Adsorbed layer on the two-sublattice honeycomb lattice, with V₁, V₂, V₂′, V₄ and ε_B

The infinite two-sublattice honeycomb lattice consists of the integer points (x, y) with x − y ≡ 1 (type A) or 2 (type B) mod 3, with metric R² = x² + xy + y². Each site has an occupation n = 0 or 1, and H = Σ V nᵢnⱼ, counting each pair once, with couplings labelled by symmetry class. A particle also costs ε_B on type B. The particles model adatoms on the fcc (A) and hcp (B) hollows of a (111) face, ignoring any lower symmetry of the substrate.

class | R² | example | pairs per site
1 | 1 | (1,0) to (0,1), A–B | 3/2
2 | 3 | (1,0) to (0,2), A–A | 3/2
2′ | 3 | (2,0) to (0,1), B–B | 3/2
4 | 7 | (−2,0) to (0,1), A–B | 3

Bound the least energy per site E₀ at each coverage θ from 0 to 1, for (V₁, V₂, V₂′, V₄, ε_B) = (8, 3, 1, 1, 6), (10, 2, 4, 3, 1) and (−3, 1, 1, 1, 2).

With spatial averages θ = ⟨n⟩ and P = ⟨nᵢnⱼ⟩, the energy per site is E = (3/2)V₁P₁ + (3/2)V₂P₂ + (3/2)V₂′P₂′ + 3V₄P₄ + (1/2)ε_B θ_B. An inequality that holds in every state of a small cluster can be averaged over all the cluster's symmetry images. That makes it a linear constraint on these moments in any configuration, periodic or not. Below, a, b, c, … are the values on a cluster's sites, in order, and brackets give the classes of their pairs. Coexisting domains of two structures attain the chord between their points (θ, E). Kanamori's method proves a chord to be E₀ by writing E minus the chord as a sum of nonnegative terms. Overall θ = (θ_A + θ_B)/2.

For (8, 3, 1, 1, 6), E = 3θ_B + 12P₁ + (9/2)P₂ + (3/2)P₂′ + 3P₄. A search of periodic cells suggests these structures, with moments (θ_A, θ_B, P₁, P₂, P₂′, P₄):
I: the empty lattice; (0, 0, 0, 0, 0, 0); θ = 0, E = 0
II: particles only at (1,0), with periods (3,0), (0,3) (6-site √3×√3 cell); (1/3, 0, 0, 0, 0, 0); θ = 1/6, E = 0
III: particles only at (1,0), (0,2), with periods (3,0), (0,3) (6-site √3×√3 cell); (2/3, 0, 0, 1/3, 0, 0); θ = 1/3, E = 3/2
IV: vacancies on type A and particles on type B; (0, 1, 0, 0, 1, 0); θ = 1/2, E = 9/2
V: vacancies only at (1,0), (0,2), with periods (3,0), (0,3) (6-site √3×√3 cell); (1/3, 1, 1/3, 0, 1, 1/3); θ = 2/3, E = 19/2
VI: vacancies only at (1,0), with periods (3,0), (0,3) (6-site √3×√3 cell); (2/3, 1, 2/3, 1/3, 1, 2/3); θ = 5/6, E = 16
VII: the full lattice; (1, 1, 1, 1, 1, 1); θ = 1, E = 24

Chord I–II is exact, as E = 3θ_B + 12P₁ + (9/2)P₂ + (3/2)P₂′ + 3P₄ ≥ 0.
On the centred triangle a (1,0), b (−1,1), c (0,1), d (0,2) [types AABA; ac, bc, cd in class 1; ab, ad, bd in 2], the integer N = a+b+c+d has ⟨N⟩ = 3θ_A + θ_B and ⟨N²⟩ = 3θ_A + θ_B + 6P₁ + 6P₂, so (N−1)(N−2) ≥ 0 gives L₁ = 1 − 3θ_A − θ_B + 3P₁ + 3P₂ ≥ 0.
Chord II–III is exact, as E − (9θ − 3/2) = (3/2)L₁ + (15/2)P₁ + (3/2)P₂′ + 3P₄ ≥ 0.
On the triangle a (1,0), b (0,1), c (0,2) [types ABA; ab, bc in 1; ac in 2], (a+b+c−1)(a+b+c−2) ≥ 0 gives L₂ = 1 − 2θ_A − θ_B + 2P₁ + P₂ ≥ 0.
On the parallelogram a (1,0), b (2,0), c (−1,1), d (0,1) [types ABAB; ab, ad, cd in 1; ac in 2; bd in 2′; bc in 4], N = a+b+c+d has ⟨N⟩ = 2θ_A + 2θ_B and ⟨N²⟩ = 2θ_A + 2θ_B + 6P₁ + 2P₂ + 2P₂′ + 2P₄, so (N−1)(N−2) ≥ 0 gives L₃ = 1 − 2θ_A − 2θ_B + 3P₁ + P₂ + P₂′ + P₄ ≥ 0.
Chord III–IV is exact, as E − (18θ − 9/2) = 3L₂ + (3/2)L₃ + (3/2)P₁ + (3/2)P₄ ≥ 0.
On (−2,0), (0,1) [types AB; in class 4], L₄ = ⟨(1−a)(1−b)⟩ = 1 − θ_A − θ_B + P₄ ≥ 0.
On (1,0), (0,1) [types AB; in class 1], L₅ = ⟨(1−a)(1−b)⟩ = 1 − θ_A − θ_B + P₁ ≥ 0.
On the sites of L₃, N = a+b+c+d has ⟨N⟩ = 2θ_A + 2θ_B and ⟨N²⟩ = 2θ_A + 2θ_B + 6P₁ + 2P₂ + 2P₂′ + 2P₄, so (N−2)(N−3) ≥ 0 gives L₆ = 3 − 4θ_A − 4θ_B + 3P₁ + P₂ + P₂′ + P₄ ≥ 0.
Chord IV–V is exact, as E − (30θ − 21/2) = 3L₂ + (3/2)L₄ + (3/2)L₅ + (3/2)L₆ ≥ 0.
On (2,0), (0,1) [types BB; in class 2′], L₇ = ⟨(1−a)(1−b)⟩ = 1 − 2θ_B + P₂′ ≥ 0.
On a (0,−1), b (1,0), c (2,0), d (−1,1) [types AABA; bc in 1; ab, ad, bd in 2; ac, cd in 4], N = a+b+c+d has ⟨N⟩ = 3θ_A + θ_B and ⟨N²⟩ = 3θ_A + θ_B + 2P₁ + 6P₂ + 4P₄, so (N−2)(N−3) ≥ 0 gives L₈ = 3 − 6θ_A − 2θ_B + P₁ + 3P₂ + 2P₄ ≥ 0.
Chord V–VI is exact, as E − (39θ − 33/2) = (21/2)L₅ + (3/2)L₇ + (3/2)L₈ ≥ 0.
On (1,0), (0,2) [types AA; in class 2], L₉ = ⟨(1−a)(1−b)⟩ = 1 − 2θ_A + P₂ ≥ 0.
Chord VI–VII is exact, as E − (48θ − 24) = 3L₄ + 12L₅ + (3/2)L₇ + (9/2)L₉ + 3(1 − θ_B) ≥ 0.

So at chemical potential μ the ground state has θ = 1/6 for 0 < μ < 9, θ = 1/3 for 9 < μ < 18, θ = 1/2 for 18 < μ < 30, θ = 2/3 for 30 < μ < 39 and θ = 5/6 for 39 < μ < 48. A linear program at fixed θ also bounds E₀, starting from the range that the one-site moments leave each term alone (Fréchet's inequalities). The table gives its bound at the θ of II, III, IV, V and VI as larger clusters are admitted, and the worst gap there, relative to the 9/4 by which IV beats a random arrangement with the same θ, which has E = 27/4.

θ | 1/6 | 1/3 | 1/2 | 2/3 | 5/6 | gap
each term alone (Fréchet) | 0 | 1/2 | 3/2 | 17/2 | 16 | 133%
plus L on ≤ 3 sites | 0 | 1 | 15/4 | 9 | 16 | 33%
plus L on ≤ 4 sites | 0 | 3/2 | 9/2 | 19/2 | 16 | 0

For (10, 2, 4, 3, 1), E = (1/2)θ_B + 15P₁ + 3P₂ + 6P₂′ + 9P₄. The candidates are:
I: θ = 0, E = 0
II: θ = 1/6, E = 0
VIII: particles only at (1,0), (1,2), with periods (2,2), (−2,4) (8-site 2×2 cell); (1/4, 1/4, 0, 0, 0, 0); θ = 1/4, E = 1/8
III: θ = 1/3, E = 1
IX: particles on type A and vacancies on type B; (1, 0, 0, 1, 0, 0); θ = 1/2, E = 3
X: vacancies only at (2,0), (0,1), with periods (3,0), (0,3) (6-site √3×√3 cell); (1, 1/3, 1/3, 1, 0, 1/3); θ = 2/3, E = 67/6
XI: vacancies only at (0,1), with periods (3,0), (0,3) (6-site √3×√3 cell); (1, 2/3, 2/3, 1, 1/3, 2/3); θ = 5/6, E = 64/3
VII: θ = 1, E = 67/2

Chord I–II is exact, as E = (1/2)θ_B + 15P₁ + 3P₂ + 6P₂′ + 9P₄ ≥ 0.
Chord II–VIII is exact, as E − ((3/2)θ − 1/4) = (1/4)L₁ + (57/4)P₁ + (9/4)P₂ + 6P₂′ + 9P₄ ≥ 0.
Chord VIII–III is exact, as E − ((21/2)θ − 5/2) = (1/4)L₁ + (9/4)L₃ + (15/2)P₁ + (15/4)P₂′ + (27/4)P₄ ≥ 0.
Chord III–IX is exact, as E − (12θ − 3) = 3L₃ + (1/2)θ_B + 6P₁ + 3P₂′ + 6P₄ ≥ 0.
Chord IX–X is exact, as E − (49θ − 43/2) = 4L₄ + 5L₆ + (1/2)(1 − θ_A) + 2(1 − P₂) + P₂′ ≥ 0.
On (1,−1), (2,0), (0,1) [types BBB; all pairs in class 2′], (a+b+c−1)(a+b+c−2) ≥ 0 gives L₁₀ = 1 − 3θ_B + 3P₂′ ≥ 0.
Chord X–XI is exact, as E − (61θ − 59/2) = 9L₄ + 15L₅ + 3L₉ + 2L₁₀ + (1/2)(1 − θ_A) ≥ 0.
Chord XI–VII is exact, as E − (73θ − 79/2) = 9L₄ + 15L₅ + 6L₇ + 3L₉ + (13/2)(1 − θ_A) ≥ 0.
So θ = 1/6 for 0 < μ < 3/2, θ = 1/4 for 3/2 < μ < 21/2, θ = 1/3 for 21/2 < μ < 12, θ = 1/2 for 12 < μ < 49, θ = 2/3 for 49 < μ < 61 and θ = 5/6 for 61 < μ < 73.

For (−3, 1, 1, 1, 2), E = θ_B − (9/2)P₁ + (3/2)P₂ + (3/2)P₂′ + 3P₄. The candidates are:
I: θ = 0, E = 0
XII: particles only at (0,−1), (1,−1), (−1,0), (1,0), (−1,1), (0,1), with periods (3,3), (−3,6) (18-site 3×3 cell); (1/3, 1/3, 2/9, 1/9, 1/9, 0); θ = 1/3, E = −1/3
XIII: particles only where 4x − y ≡ 1, 2, 5, 7, 10, 11 mod 21 (14-site √7×√7 cell); (3/7, 3/7, 2/7, 1/7, 1/7, 1/14); θ = 3/7, E = −3/14
XIV: vacancies only where 4x − y ≡ 1, 2, 5, 7, 10, 11 mod 21 (14-site √7×√7 cell); (4/7, 4/7, 3/7, 2/7, 2/7, 3/14); θ = 4/7, E = 1/7
XV: vacancies only at (0,−1), (1,−1), (−1,0), (1,0), (−1,1), (0,1), with periods (3,3), (−3,6) (18-site 3×3 cell); (2/3, 2/3, 5/9, 4/9, 4/9, 1/3); θ = 2/3, E = 1/2
VII: θ = 1, E = 5/2

On the sites of L₂, (a−b+c)(a−b+c−1) ≥ 0 gives L₁₁ = θ_B − 2P₁ + P₂ ≥ 0.
On the centred triangle a (1,−1), b (1,0), c (2,0), d (0,1) [types BABB; ab, bc, bd in 1; ac, ad, cd in 2′], N = a−b+c+d has ⟨N⟩ = −θ_A + 3θ_B and ⟨N²⟩ = θ_A + 3θ_B − 6P₁ + 6P₂′, so N(N−1) ≥ 0 gives L₁₂ = θ_A − 3P₁ + 3P₂′ ≥ 0.
Chord I–XII is exact, as E + θ = (3/2)L₁₁ + (1/2)L₁₂ + 3P₄ ≥ 0.
On a (1,0), b (2,0), c (0,1), d (3,1), e (0,2), f (1,3) [types ABBBAA], add these lines, whose means follow the arrows:
  −f → −θ_A
  −d → −θ_B
  −(ab + ac + ce) → −3P₁
  ae → P₂
  2bc → 2P₂′
  ad + bf + cf + de → 4P₄
  df − be → 0, in a further class 3, with R² = 4
Over 2⁶ states the least sum is −1, so L₁₃ = 1 − θ_A − θ_B − 3P₁ + P₂ + 2P₂′ + 4P₄ ≥ 0.
On a (1,0), b (2,0), c (0,1), d (3,1), e (0,2), f (1,2), g (1,3) [types ABBBABA], add:
  −e − 2g → −3θ_A
  5f − 2d → 3θ_B
  −ce − 2(ab + ac + ef) − 3fg → −10P₁
  3ae + eg → 4P₂
  2bc − (bf + cf) − 2df → −2P₂′
  2(ad + bg + cg + de) → 8P₄
  2dg − (af + be) → 0, in class 3
Over 2⁷ states the least sum is −2, so L₁₄ = 2 − 3θ_A + 3θ_B − 10P₁ + 4P₂ − 2P₂′ + 8P₄ ≥ 0.
Chord XII–XIII is exact, as E − ((5/4)θ − 3/4) = (1/2)L₁₁ + (1/4)L₁₂ + (1/2)L₁₃ + (1/8)L₁₄ ≥ 0.
On (1,0), (2,0), (0,1) [types ABB; ab, ac in 1; bc in 2′], (b+c−a)(b+c−a−1) ≥ 0 gives L₁₅ = θ_A − 2P₁ + P₂′ ≥ 0.
On (1,0), (3,1), (0,2) [types ABA; ac in 2; ab, bc in 4], (a+b+c−1)(a+b+c−2) ≥ 0 gives L₁₆ = 1 − 2θ_A − θ_B + P₂ + 2P₄ ≥ 0.
On a (0,−1), b (1,−1), c (−1,0), d (1,0), e (2,0), f (−1,1), g (0,1), k (0,2) [types ABBABABA], add:
  6d − 3(f + k) → 0
  2(c + g) − b − 3e → 0
  −2(ab + ac + cf + dg + fg) − 3de − 5bd → −18P₁
  3fk + 2(ad + af) − df − 3dk → 3P₂
  3be + 2(bc + bg + cg) → 9P₂′
  3(bk + ef) → 6P₄
  3ek + bf − 2(ag + cd) → 0, in class 3
Over 2⁸ states the least sum is −3, so L₁₇ = 1 − 6P₁ + P₂ + 3P₂′ + 2P₄ ≥ 0.
Chord XIII–XIV is exact, as E − ((5/2)θ − 9/7) = (3/28)L₁₄ + (3/14)L₁₅ + (4/7)L₁₆ + (1/2)L₁₇ ≥ 0.
On the sites of L₁, N = a+b−c+d has ⟨N⟩ = 3θ_A − θ_B and ⟨N²⟩ = 3θ_A + θ_B − 6P₁ + 6P₂, so (N−1)(N−2) ≥ 0 gives L₁₈ = 1 − 3θ_A + 2θ_B − 3P₁ + 3P₂ ≥ 0.
On a (1,0), b (2,0), c (0,1), d (2,1), e (3,1), f (0,2), g (1,3) [types ABBABAA], add:
  2d − (a + f + g) → −θ_A
  c − b − 2e → −2θ_B
  −(ac + bd + cf + de) → −4P₁
  af − dg → 0, in class 2
  bc + be → 2P₂′
  ae + bg + cg + ef → 4P₄
  eg − cd → 0, in class 3
Over 2⁷ states the least sum is −2, so L₁₉ = 2 − θ_A − 2θ_B − 4P₁ + 2P₂′ + 4P₄ ≥ 0.
On the sites of L₁₇, add:
  −2(d + f) − 3k → −7θ_A
  3g − (b + c) − 2e → −θ_B
  de − (ab + ac + dg + fg + gk) → −4P₁
  ad + af + df + dk + fk → 5P₂
  bc − eg → 0, in class 2′
  ae + bk + ck + ef → 4P₄
  ek − ag → 0, in class 3
Over 2⁸ states the least sum is −4, so L₂₀ = 4 − 7θ_A − θ_B − 4P₁ + 5P₂ + 4P₄ ≥ 0.
Chord XIV–XV is exact, as E − ((15/4)θ − 2) = (3/152)L₁₄ + (39/76)L₁₅ + (11/76)L₁₈ + (39/76)L₁₉ + (15/76)L₂₀ ≥ 0.
Chord XV–VII is exact, as E − (6θ − 7/2) = 3L₄ + (3/2)L₁₅ + (1/2)L₁₈ ≥ 0.
So θ = 1/3 for −1 < μ < 5/4, θ = 3/7 for 5/4 < μ < 5/2, θ = 4/7 for 5/2 < μ < 15/4 and θ = 2/3 for 15/4 < μ < 6. At θ = 3/7 the linear program's bound, with Fréchet's inequalities always kept, drops from −3/14 to −23/84 without L₁₄. No other single L matters there.

The searches whose results were kept took 2 s.